A sum of squares for two coupled anharmonic coordinates

(a) A particle in two dimensions has H = −∇² + V with V = 2y⁴ + 2x² + xy − y²/4 (ħ²/2m = 1). E₀ is its lowest energy. Enclose E₀ between a sum of squares and a Gaussian.
(b) As in (a), with V = 2y⁴ + 2x² + xy − y²/2.
(c) As in (a), with V = 2y⁴ + 2x² + xy − y².

Bounds are rounded outwards (lower ones down, upper ones up). Gaps and percentages come from the rounded numbers as printed.

(a) For any real vector field W, H = ΣAᵢ†Aᵢ + U with Aᵢ = ∂ᵢ + Wᵢ and U = V + div W − |W|². So E₀ ≥ min U.

W = (5x/4, 5y/4) has div W = 5/2 and |W|² = 25x²/16 + 25y²/16, so
  U = 2y⁴ + 7x²/16 + xy − 29y²/16 + 5/2
    = 2(y² − 39/64)² + (7/16)(x + 8y/7)² + 3y²/56 + 3599/2048
and E₀ ≥ 3599/2048 > 1.757.

W = (7x/5 + y/5, x/5 + 11y/10) has div W = 5/2 and |W|² = 2x² + xy + 5y²/4, so
  U = 2y⁴ − 3y²/2 + 5/2
    = 2(y² − 3/8)² + 71/32
and E₀ ≥ 71/32 > 2.218.

Upper bound. Let ψ² be Gaussian with covariance C = [[α, κ], [κ, β]] and mean 0, so that its kinetic energy is tr C⁻¹/4. Here ⟨V⟩ = 6β² + 2α + κ − β/4. With α = 2/5, β = 3/10 and κ = −1/25, E₀ ≤ (375/592 + 125/148) + (27/50 + 4/5 − 1/25 − 3/40) = 8001/2960 < 2.704.

So 2.218 ≤ E₀ ≤ 2.704, a gap of 18% of the zero-point energy (2.68). Numerically (uncertified) E₀ ≈ 2.6601. On the same scale the lower bounds 1.757 and 2.218 miss it by 34% and 16%, and the upper by 1.6%.

(b) W = (x, y) has div W = 2 and |W|² = x² + y², so
  U = 2y⁴ + x² + xy − 3y²/2 + 2
    = 2(y² − 7/16)² + (x + y/2)² + 207/128
and E₀ ≥ 207/128 > 1.61.

W = (7x/5 + y/5, x/5 + 11y/10) has div W = 5/2 and |W|² = 2x² + xy + 5y²/4, so
  U = 2y⁴ − 7y²/4 + 5/2
    = 2(y² − 7/16)² + 271/128
and E₀ ≥ 271/128 > 2.11.

Upper bound. Here ⟨V⟩ = 6β² + 2α + κ − β/2. With α = 1/3, β = 1/3 and κ = −1/30, E₀ ≤ (25/33 + 25/33) + (2/3 + 2/3 − 1/30 − 1/6) = 437/165 < 2.65.

So 2.11 ≤ E₀ ≤ 2.65, a gap of 21% of the zero-point energy (2.63). Numerically (uncertified) E₀ ≈ 2.584. On the same scale the lower bounds 1.61 and 2.11 miss it by 37% and 18%, and the upper by 2.5%.

(c) W = (x, y) has div W = 2 and |W|² = x² + y², so
  U = 2y⁴ + x² + xy − 2y² + 2
    = 2(y² − 9/16)² + (x + y/2)² + 175/128
and E₀ ≥ 175/128 > 1.36.

W = (7x/5 + y/5, x/5 + 11y/10) has div W = 5/2 and |W|² = 2x² + xy + 5y²/4, so
  U = 2y⁴ − 9y²/4 + 5/2
    = 2(y² − 9/16)² + 239/128
and E₀ ≥ 239/128 > 1.86.

Upper bound. Here ⟨V⟩ = 6β² + 2α + κ − β. With α = 1/3, β = 1/3 and κ = 0, E₀ ≤ (3/4 + 3/4) + (2/3 + 2/3 − 1/3) = 5/2 = 2.5.

So 1.86 ≤ E₀ ≤ 2.50, a gap of 25% of the zero-point energy (2.58). Numerically (uncertified) E₀ ≈ 2.424. On the same scale the lower bounds 1.36 and 1.86 miss it by 41% and 22%, and the upper by 2.9%.